The Hartree–Fock weight in BeGa, from energy moments

BeGa has a bond of 2.41 Å, with z pointing from Be to Ga. Ĥ is the Coulomb Hamiltonian of 5 electrons (30 more are frozen) in 8 orbitals: 8σ² 9σ² 4π¹ of Hartree–Fock (ROHF) in cc-pVTZ, and the 5 virtual combinations closest to the ANO-RCC-MB space. Its rounded integrals define a finite-basis problem, not the continuum one. Energies are in mEh, with totals counted from E(ROHF) = −1937.829 Eh. The spin-averaged Fock levels are 8σ −475 (68% on Ga), 9σ −283 (52% on Be), 4π −85/25, 10σ 25 (63% on Be), 5π 129/138 and 11σ 316 (52% on Be). Percentages are uncertified weights of orbitals on atoms and, below, of vectors in excitations i → a of the ROHF determinant (only the largest are listed).

ψ is the lowest of 252 ²B₁ states (in C₂v), with energy E₀. Bound w = |⟨Φ|ψ⟩|², for the ROHF determinant Φ, from its Lanczos coefficients a_k (diagonal) and b_k, which encode its energy moments, and a sharp floor under the second level. Bounds are rounded outwards. Widths are taken from the printed bounds; other table entries, intermediate steps and diagnostics use unrounded values.

As exceptions, (V/D)², the share of the variance and the share of the slack come from the printed numbers.

The second ²B₁ level (65% 9σ → 10σ), rounded down, is β = 14. A verified Cholesky factorization of Ĥ − β plus a rank-one term proves that only ψ lies below it (this step needs the whole matrix, and is not timed below). So w is Φ's whole weight below 14. These are the heaviest excitations in ψ, each with the norm V and mean energy D of its part of ĤΦ, and the first-order weight (V/D)² (all uncertified):
excitation | coupling V | energy D | (V/D)² | weight in ψ
9σ² → 10σ² | 70 | 246 | 0.081 | 0.048
9σ 4π → 10σ 5π | 58 | 318 | 0.033 | 0.020
8σ 9σ → 4π 5π | 77 | 587 | 0.017 | 0.020
9σ² → 5π² | 63 | 434 | 0.021 | 0.013
9σ² → 4π² | 25 | 223 | 0.013 | 0.0093

Their V² make up 58% of the variance, b₁² = 180.37². With a₁ = 0, Cantelli's inequality gives w ≥ 14²/(14² + 180.37²) ≈ 0.0059. Next, a₂ = 555.91, so the Ritz values are 277.955 ∓ √(277.955² + 180.37²) = −53.39 and 609.30. As E₀ is below the first, averaging (Ĥ − 609.30)² in Φ gives w ≤ (180.37² + 609.30²)/662.69² ≈ 0.920 (Gauss). For the other side, the pivots of the Lanczos matrix minus β start from d₁ = −14, with d₂ = 555.91 − 14 + 180.37²/14 = 2865.7. Closing the chain with a* = β + b₂²/d₂ = 14 + 315.18²/2865.7 = 48.7 makes β an eigenvalue, with the levels −152.2, 14 and 742.8 (Gauss–Radau) and the lowest eigenvector (1, −0.8440, 1.3241). No spectrum with these moments has less weight below β (Chebyshev–Markov–Stieltjes), so w ≥ 1/(1 + 0.8440² + 1.3241²) ≈ 0.288.

Repeating this for 10 steps (1 ms to find a_k and b_k), the lowest levels also enclose E₀ (Lehmann, Ritz). The last column uses the uncertified w = 0.8488:
k | a_k | b_k | d_k | a* | E₀ ≥ | E₀ ≤ | w ≥ | w ≤ | width/(1 − w)
1 | 0 | 180 | −14 | −2310 | −2323.9 | 0 | 0.005 | 1 | 6.6
2 | 556 | 315 | 2866 | 49 | −152.3 | −53.3 | 0.288 | 0.920 | 4.2
3 | 915 | 484 | 866 | 285 | −86.9 | −62.9 | 0.593 | 0.882 | 1.9
4 | 1258 | 604 | 973 | 389 | −72.6 | −65.3 | 0.752 | 0.867 | 0.76
5 | 1171 | 569 | 782 | 427 | −68.9 | −66.3 | 0.809 | 0.859 | 0.33
6 | 1196 | 635 | 768 | 540 | −67.8 | −66.7 | 0.830 | 0.854 | 0.16
7 | 1344 | 564 | 804 | 409 | −67.31 | −66.90 | 0.841 | 0.852 | 0.073
8 | 1103 | 464 | 694 | 325 | −67.11 | −66.97 | 0.8460 | 0.8499 | 0.026
9 | 1078 | 494 | 754 | 338 | −67.038 | −66.995 | 0.8481 | 0.8495 | 0.0093
10 | 889 | 557 | 551 | 578 | −67.023 | −67.003 | 0.84856 | 0.84925 | 0.0046

At k = 3, 89% of the slack is in the lower bound, whose spectrum puts 0.32 at 14. The true second level has 0.0019, and the heaviest excited levels have 0.027 at 132 (29% 9σ → 10σ), 0.015 at 285 (37% 9σ² → 4π 5π) and 0.020 at 354 (21% 9σ → 11σ), uncertified. Lowering β to −27 or −51 would leave w ≥ 0.270 or 0.025. Knowing E₀ = −67.02 would give Eckart's w ≥ 14/81.02 ≈ 0.172, and Gordon's w ≤ 1/(1 + (67.02/180.37)²) ≈ 0.879, and then [0.734, 0.859] at k = 2, [0.817, 0.854] at k = 3 and [0.837, 0.851] at k = 4.

Varying Be–Ga, with new orbitals each time:
Be–Ga | b₁ | a₂ | b₂ | β | w ≥ (Cantelli) | w at k = 2 | w later | heaviest excitation
2.10 Å | 184 | 622 | 366 | 13 | 0.004 | [0.242, 0.931] | [0.8336, 0.8382] at k = 9 | 5.6% 9σ² → 10σ²
2.41 Å | 180 | 556 | 315 | 14 | 0.005 | [0.288, 0.920] | [0.8460, 0.8499] at k = 8 | 4.8% 9σ² → 10σ²
2.80 Å | 172 | 491 | 257 | 15 | 0.007 | [0.354, 0.910] | [0.8505, 0.8552] at k = 8 | 3.3% 9σ² → 10σ²
3.30 Å | 166 | 447 | 212 | 22 | 0.017 | [0.462, 0.902] | [0.8631, 0.8681] at k = 6 | 3.8% 9σ² → 5π²
3.90 Å | 163 | 422 | 190 | 36 | 0.046 | [0.566, 0.896] | [0.8680, 0.8702] at k = 5 | 5.2% 9σ² → 5π²

So w rises at each step up to 3.30 Å.